Lower bounds from smaller clusters, for charges (−1, +1, +3, −1, −2) of masses (10, 5, 1.5, 1, 1)

Five point charges move in continuous three-dimensional space, with H = Σ pᵢ²/2mᵢ + Σᵢ<ⱼ qᵢqⱼ/rᵢⱼ and ħ = 1. Particles 1 to 5 have charges −1, +1, +3, −1, −2 and masses 10, 5, 1.5, 1, 1. E is the bottom of the spectrum, at zero total momentum. Labels such as 12 name groups of particles. Bound E by splitting H.

Bounds are rounded outwards (lower ones down, upper ones up), with each ν in the sums over pairs rounded down. Gaps, and percentages of them, come from the printed numbers.

If H is split into pieces, E is at least the sum of their ground energies. An attraction −g/r with kinetic energy νk²/2, where the momentum k is conjugate to the separation, has the ground energy −g²/(2ν). An isolated pair has ν = 1/mᵢ + 1/mⱼ:
attracting pairs | g | ν | energy alone
12 | 1 | 0.3 | −5/3
13 | 3 | 23/30 | −5.870
24 | 1 | 1.2 | −5/12
25 | 2 | 1.2 | −5/3
34 | 3 | 5/3 | −2.7
35 | 6 | 5/3 | −10.8

Drop the repulsions (14, 15, 23, 45) and divide each particle's kinetic energy equally among its attractions. Rounded down, the pairs get ν₁₂ = 0.1166; ν₁₃ = 0.2722; ν₂₄ = ν₂₅ = 17/30; ν₃₄ = ν₃₅ = 13/18, so E ≥ −½[1/0.1166 + 9/0.2722 + 1/(17/30) + 4/(17/30) + 9/(13/18) + 36/(13/18)] ≥ −56.386. Better, particle 1 gives 0.49 to 12 and 0.51 to 13; 2 gives 0.58 to 12 and 0.42 to 25; 3 gives 0.66 to 13 and 0.34 to 35; 4 gives 0.25 to 24 and 0.75 to 34; 5 gives 0.24 to 25 and 0.76 to 35. Then ν₁₂ = 0.165; ν₁₃ = 0.491; ν₂₄ = 0.25; ν₂₅ = 0.324; ν₃₄ = 0.75; ν₃₅ = 0.9866, and E ≥ −½[1/0.165 + 9/0.491 + 1/0.25 + 4/0.324 + 9/0.75 + 36/0.9866] ≥ −44.613.

At zero total momentum p₁ can be eliminated, and any combination Σcₙpₙ with cⱼ − cᵢ = 1 (and c₁ = 0) is conjugate to the separation of i and j. A semidefinite program picks
k₁₂ = p₂ + 0.234p₃ + 0.37p₄ + 0.359p₅, ν₁₂ = 0.1889
k₁₃ = 0.228p₂ + p₃ + 0.385p₄ + 0.545p₅, ν₁₃ = 0.574
k₂₄ = −0.172p₂ + 0.044p₃ + 0.828p₄ + 0.007p₅, ν₂₄ = 0.361
k₂₅ = −0.338p₂ + 0.172p₃ + 0.008p₄ + 0.662p₅, ν₂₅ = 0.52
k₃₄ = 0.037p₂ − 0.173p₃ + 0.827p₄ − 0.048p₅, ν₃₄ = 1.081
k₃₅ = 0.082p₂ − 0.307p₃ − 0.008p₄ + 0.693p₅, ν₃₅ = 1.399
To three decimals, Σνk² is 0.3p₂² + 0.765p₃² + 1.098p₄² + 1.097p₅² + 0.2p₂·p₃ + 0.199p₂·p₄ + 0.2p₂·p₅ + 0.2p₃·p₄ + 0.199p₃·p₅ + 0.199p₄·p₅, and twice the kinetic energy is 0.3p₂² + 0.767p₃² + 1.1p₄² + 1.1p₅² + 0.2p₂·p₃ + 0.2p₂·p₄ + 0.2p₂·p₅ + 0.2p₃·p₄ + 0.2p₃·p₅ + 0.2p₄·p₅. Unrounded, the latter minus the former is positive semidefinite. So E ≥ −½[1/0.1889 + 9/0.574 + 1/0.361 + 4/0.52 + 9/1.081 + 36/1.399] ≥ −32.747.

A triple can also keep part of a repulsion. Each takes a positive part of the kinetic form, which fixes its three ν (rounded here, with their shares of the isolated values; the rest of each is spent in triples that lack that pair). Its energy is at least inf (hφ)/φ for its Hamiltonian h and any φ > 0 (Barta). Here log φ is a polynomial of 255 terms in compactified distances, and Bernstein expansions verify the infimum. With optimized shares:
123: potential −0.72/r₁₂ − 0.75/r₁₃ + 0.78/r₂₃, with ν₁₂ = 0.1668 (56%), ν₁₃ = 0.1734 (23%), ν₂₃ = 0.0993 (11%). Its pair 13 alone would have −1.622, and the triple is above −1.6420.
124: potential −0.28/r₁₂ − 0.79/r₂₄ + 0.43/r₁₄, with ν₁₂ = 0.09399 (31%), ν₂₄ = 0.44869 (37%), ν₁₄ = 0.16627 (15%). Its pair 24 alone would have −0.6955, and the triple is above −0.6998.
134: potential −0.39/r₁₃ − 0.66/r₃₄ + 0.57/r₁₄, with ν₁₃ = 0.1082 (14%), ν₃₄ = 0.2798 (17%), ν₁₄ = 0.0738 (6.7%). Its pair 34 alone would have −0.7784, and the triple is above −0.7842.
135: potential −1.86/r₁₃ − 2.4/r₃₅ + 2/r₁₅, with ν₁₃ = 0.4382 (57%), ν₃₅ = 0.6167 (37%), ν₁₅ = 0.1538 (14%). Its pair 35 alone would have −4.670, and the triple is above −4.9057.
345: potential −2.22/r₃₄ − 1.5/r₃₅ + 2/r₄₅, with ν₃₄ = 0.8557 (51%), ν₃₅ = 0.4080 (24%), ν₄₅ = 0.5258 (26%). Its pair 34 alone would have −2.880, and the triple is above −2.9145.
234: potential −0.21/r₂₄ − 0.12/r₃₄ + 0.06/r₂₃, with ν₂₄ = 0.1697 (14%), ν₃₄ = 0.1457 (8.7%), ν₂₃ = 0.0009 (0.10%). Its pair 24 alone would have −0.1299, and the triple is above −0.1902.
235: potential −2/r₂₅ − 2.1/r₃₅ + 2.16/r₂₃, with ν₂₅ = 0.7334 (61%), ν₃₅ = 0.6279 (38%), ν₂₃ = 0.0303 (3.5%). Its pair 35 alone would have −3.512, and the triple is above −3.5395.
No attraction goes to 125 or 245. So E ≥ −1.6420 − 0.6998 − 0.7842 − 4.9057 − 2.9145 − 0.1902 − 3.5395 ≥ −14.676.

From above, 300 correlated Gaussians give E ≤ −13.314, in ball arithmetic. Relative to that energy:
pieces | E ≥ | gap | seconds
pairs, equal shares | −56.386 | 324% | –
pairs, tuned shares | −44.613 | 235% | –
pairs, mixed momenta | −32.747 | 146% | 0.04
triples | −14.676 | 10% | 140
Thus −14.676 ≤ E ≤ −13.314, from the row for triples. Triples close 93% of the gap that pairs leave.

The rest is uncertified. The triples' own trial energies add up to −14.575, so up to about 7.4% of their gap comes from bounding them, and the rest from the splitting. With the repulsions dropped, the best triples would give about −31.8. In the Gaussian state the repulsion is 0.735 (14), 3.98 (15), 2.97 (23) and 1.41 (45), or 47% of the pairs' gap of 19.433. Each triple's mean in that state exceeds its bound. The last column is the loss, relative to |E|, of the best splitting without that triple and its copies.
triple | mean | excess, over all copies | loss without it
123 | −1.4880 | 0.1540 | 5.4%
124 | −0.4957 | 0.2041 | 0.97%
134 | −0.6849 | 0.0993 | 2.4%
135 | −4.5978 | 0.3079 | 33%
345 | −2.6472 | 0.2673 | 14%
234 | −0.1414 | 0.0488 | under 0.5%
235 | −3.2595 | 0.2800 | 23%

The relaxations' optimal ⟨1/r⟩, beside the Gaussian state's:
pairs | coupling | pairs' optimum | triples' optimum | Gaussians
12 | −1 | 5.29 | 2.4 | 1.41
13 | −3 | 5.23 | 3.2 | 3.11
14 | +1 | dropped | 0.89 | 0.735
15 | +2 | dropped | 1.6 | 1.99
23 | +3 | dropped | 1.1 | 0.990
24 | −1 | 2.77 | 1.4 | 0.857
25 | −2 | 3.85 | 1.6 | 1.04
34 | −3 | 2.78 | 1.2 | 0.768
35 | −6 | 4.29 | 3.0 | 3.29
45 | +2 | dropped | 0.74 | 0.706